Temple's bound for Li₂He₂H₃¹²⁺ as a piece of the body-centred cubic lattice

Nuclei 1–7, of charges 3, 2, 1, 1, 1, 2, 3, are fixed at (0,0,1), (1,1,0), (1,1,2), (2,2,1), (3,1,2), (3,3,2) and (4,2,3), in units of 1/√3. An electron in ℝ³, at distances r₁, …, r₇ from them, has H = −½Δ − 3/r₁ − 2/r₂ − 1/r₃ − 1/r₄ − 1/r₅ − 2/r₆ − 3/r₇ in atomic units. We enclose its ground energy E from a trial function's mean ⟨H⟩ and variance σ².

Bounds are rounded outwards (lower ones down, upper ones up), and gaps come from the printed numbers. Each basis's ⟨H⟩ and Eckart's numerator are rounded up, and ρ and Eckart's denominator down.

The point group C₂ makes the sites within {1,7}, {2,6} and {3,5} equivalent. The distances, which the sums use unrounded, are
site | to 1 | to 2 | to 3 | to 4 | to 5 | to 6 | to 7 | others' charge/distance, summed | ⟨H⟩ in its 1s orbital
1 | 0 | 1 | 1 | 1.63 | 1.91 | 2.52 | 2.83 | 5.99 | −10.5
2 | 1 | 0 | 1.15 | 1 | 1.63 | 2 | 2.52 | 7.67 | −9.42
3 | 1 | 1.15 | 0 | 1 | 1.15 | 1.63 | 1.91 | 9.39 | −8.03
4 | 1.63 | 1 | 1 | 0 | 1 | 1 | 1.63 | 9.67 | −8.18

The ground state has no node, so the group leaves it unchanged, and all trial functions below are invariant too. If ρ is at most the next level of that symmetry, then ⟨(H−E)(H−ρ)⟩ ≥ 0, so E ≥ ⟨H⟩ − σ²/(ρ − ⟨H⟩) once ⟨H⟩ < ρ. Birman–Schwinger with N Sturmian shells on each of the 7 sites and a bounded tail certifies these floors under the first three such levels:
N | lowest | second | third | time
2 | −20.1 | −16.2 | −13.2 | 20 ms
4 | −13.4 | −10.8 | −9.09 | 30 ms
6 | −11.8 | −9.94 | −8.34 | 90 ms
8 | −11.4 | −9.64 | −8.19 | 0.5 s
10 | −11.24 | −9.520 | −8.143 | 2.4 s
So take ρ = −9.52.

As a first trial function u, add up
e^(−0.6rᵢ²) + 10e^(−5rᵢ²) for i = 1,7;
5e^(−5rᵢ²) for i = 2,6;
e^(−0.6rᵢ²) + 3e^(−5rᵢ²) for i = 3,5;
e^(−0.6r₄²) + 3e^(−5r₄²).
With T = −½Δ and V = T − H, normalized u has ⟨T⟩ = 2.33, ⟨V⟩ = 12.90, ‖Tu‖² = 22.9, 2⟨Tu,Vu⟩ = 92.9 and ⟨V²⟩ = 197.9. So ⟨H⟩ is in [−10.57, −10.56] and σ² = ‖Hu‖² − ⟨H⟩² ≈ 22.9 − 92.9 + 197.9 − 111.6, from unrounded integrals, is at most 16.3, which gives E ≥ −10.57 − 16.3/1.04 ≥ −26.3.

Now give each site Gaussians with exponents 0.12×2.5ʲ, j = 0–31 for s, 1–10 for p, 1–6 for d and 2–4 for f, and keep their combinations of that symmetry; the interval integrals take 14 s. Temple uses the Ritz vector, and Lehmann's bound is Temple's maximized over the basis, which grows in j or in angular momentum, whichever gives the smaller σ². The split is the percentage of σ² within 0.05 of a site, from 0.05 to 0.5, and beyond 0.5 (uncertified).
basis | size | ⟨H⟩ | σ² ≤ | split | Temple | Lehmann | its gap/(−E)
s, j≤3 | 16 | −10.64 | 10.2 | 33/52/15 | −19.8 | −16.3 | 51%
sp, j≤3 | 46 | −10.77 | 9.32 | 37/54/9 | −18.3 | −14.7 | 35%
spd, j≤3 | 100 | −10.81 | 10.1 | 38/53/9 | −18.7 | −14.6 | 34%
spd, j≤6 | 196 | −11.12 | 10.3 | 86/14/<1 | −17.6 | −12.8 | 15%
spd, j≤10 | 252 | −11.139 | 2.25 | 99/1/<1 | −12.53 | −11.58 | 4.0%
spd, j≤15 | 272 | −11.1390 | 0.242 | 99/1/<1 | −11.289 | −11.230 | 0.82%
spd, j≤20 | 292 | −11.1390 | 0.0278 | 88/7/5 | −11.157 | −11.155 | 0.14%
spd, j≤25 | 312 | −11.13909 | 0.00628 | 47/30/23 | −11.1430 | −11.1422 | 0.028%
spdf, j≤25 | 384 | −11.13915 | 0.00305 | 84/9/7 | −11.1411 | −11.1409 | 0.016%
spdf, j≤31 | 408 | −11.139153 | 0.000752 | 34/38/28 | −11.13962 | −11.13950 | 0.0031%
In the last row Temple's bound is 0.000752/1.62 ≈ 0.00046 under ⟨H⟩, and beats the Sturmian floor −11.24.

Raising the top exponent from 1144 to 111759 divides σ² by 9.3 and lifts Temple's bound by 1.2, while the unrounded ⟨H⟩ moves by 7×10⁻⁵. A missing cusp costs variance in proportion to (charge × ψ)² at the site. The best ψ has |ψ| = 1.5 at {1,7}, |ψ| = 0.64 at {2,6}, |ψ| = 0.38 at {3,5} and |ψ| = 0.38 at {4}, which, counting every site, predicts shares of 92%, 7%, 1% and <1%; within 0.05 of the sites, the row spd, j≤10 has 92%, 7%, 1% and <1%. In the row spd, j≤6, Lehmann's vector cuts Temple's error, measured from −11.139153, 3.9-fold although only 61% of it is the wanted state; 37% is the last row's second Ritz state, at −9.40.

Leaving out some of the 408 functions moves the two unrounded bounds as follows:
left out | ⟨H⟩ rises by | Lehmann falls by
j>10 | 7.4×10⁻⁵ | 0.44
exponents up to 0.3 | 7.7×10⁻⁷ | 9.1×10⁻⁶
p | 0.0031 | 0.067
d | 0.0018 | 0.022
f | 6.0×10⁻⁵ | 0.0013
those on {1,7} | 0.27 | 0.20
those on {2,6} | 0.037 | 0.19
those on {3,5} | 0.0058 | 0.079
those on {4} | 0.0019 | 0.019

The second level's floor from N = 2, −16.2, is under E itself and can't serve as ρ. With ρ = −10.8 from N = 4, Temple's last gap would be 0.0022 in place of 0.00046. Ignoring symmetry, ρ couldn't exceed the first excited level, about −10.905 (uncertified), which would widen the gap at least 6.9-fold. Lehmann's method with two levels under ρ = −8.15 gives E ≥ −11.13934. Its floor for the second level of this symmetry, with the second Ritz value, puts that level in [−9.39792, −9.39761], which is [1.74123, 1.74173] above E. By Eckart's inequality, at most (⟨H⟩ − E)/(ρ − E) ≤ 0.00019/1.61 ≤ 0.00012 of the last Ritz vector's squared norm lies outside the true state. Altogether −11.13934 ≤ E ≤ −11.139153.